Temple and Schur bounds for Mn₄ as a centred triangle

All 4 sites are Mn³⁺ (s = 2). H = Σ J Sᵢ·Sⱼ over 6 bonds (model values, cm⁻¹):
J = 22 on 1–4
J = 20 on 1–2, 1–3
J = −9 on 2–4
J = −4 on 2–3, 3–4
Bound E(S), the lowest energy of total spin S, and find the ground state's spin.

Bounds are rounded outwards (lower ones down, upper ones up), and the squared elements w and the terms of Schur's sum are rounded up. Errors and differences come from the printed numbers.

With S(…) summing spins, H is H₀ = −9 S₂·S₄ − 4 S(2,4)·S₃ + 20 S₁·S(2,3,4) plus V = 2 S₁·S₄. If S(2,4) and S(2,3,4) have spins a and b, H₀ has Kambe's levels ε = −2.5 a(a+1) − 12 b(b+1) + 10 S(S+1) + 6. Also 2 S₁·S₄ ≥ −2×2×(2 + 1) = −12.

By Weyl, a sector's nth level is at least its nth ε − 12; ρ is this bound for n = 2. Its first Kambe state has ⟨H⟩ = η ≥ E, where each bond of V adds J × projection factors × the dot product of the groups it joins. V's squared elements w to other states follow from 6j symbols, and only nonzero ones are listed. Temple gives E ≥ η − Σw/(ρ − η) if η < ρ. The Schur complement gives E ≥ L if L < ρ and Σ w/(ε − 12 − L) ≤ η − L.

S = 4, 15 multiplets: (a, b) = (4, 6) at ε = −348, (4, 5) at −204, (3, 5) at −184, (4, 4) at −84, …
  η = −348 + 2×(1/3)×(−14) = −1072/3, between −357.33334 and −357.33333, and ρ = −216.
  To (4, 5) at −204: w = 2²×52/99 < 2.102
  To (3, 5) at −184: w = 2²×52/33 < 6.304
  Temple: E ≥ −357.33334 − 8.406/141.33333 ≥ −357.3929.
  Schur: L = −357.3873 works, as 2.102/141.3873 + 6.304/161.3873 ≤ 0.01487 + 0.03907 = 0.05394 ≤ 0.05396.

S = 3, 17 multiplets: (a, b) = (4, 5) at ε = −284, (3, 5) at −264, (4, 4) at −164, (3, 4) at −144, …
  η = −284 + 2×(11/30)×(−12) = −292.8, and ρ = −276.
  To (3, 5) at −264: w = 2²×12/25 = 1.92
  To (4, 4) at −164: w = 2²×21/25 = 3.36
  To (3, 4) at −144: w = 2²×33/25 = 5.28
  Temple: E ≥ −292.8 − 10.56/16.8 ≥ −293.4286.
  Schur: L = −292.9804 works, as 1.92/16.9804 + 3.36/116.9804 + 5.28/136.9804 ≤ 0.11308 + 0.02873 + 0.03855 = 0.18036 ≤ 0.1804.

Diagonalization certifies −357.384723 ≤ E(4) ≤ −357.384722. Errors from that upper end, relative to η − E ≈ −357.33333 + 357.384722 = 0.051392, with Schur and Ritz keeping the lowest Kambe states exactly:
  Weyl: ≥ −360 (5089%)
  Temple: ≥ −357.3929 (16%)
  1 state: ≥ −357.3873 (5.0%), ≤ −357.33333 (100%)
  2 states: ≥ −357.3864 (3.3%), ≤ −357.3475 (72%)
  3 states: ≥ −357.384724 (<0.01%), ≤ −357.384695 (0.053%)
Second-order perturbation theory, −357.33333 − 2.102/144 − 6.304/164 ≈ −357.3864, is too low by 3.3% of η − E.

For other spins Weyl gives E(5) ≥ −260 from (4, 6), E(2) ≥ −236 from (4, 4), E(1) ≥ −180 from (4, 3), and no less for the rest. So S = 4 is lowest, by between −292.9804 + 357.384722 = 64.404322 and −292.8 + 357.384723 = 64.584723 cm⁻¹.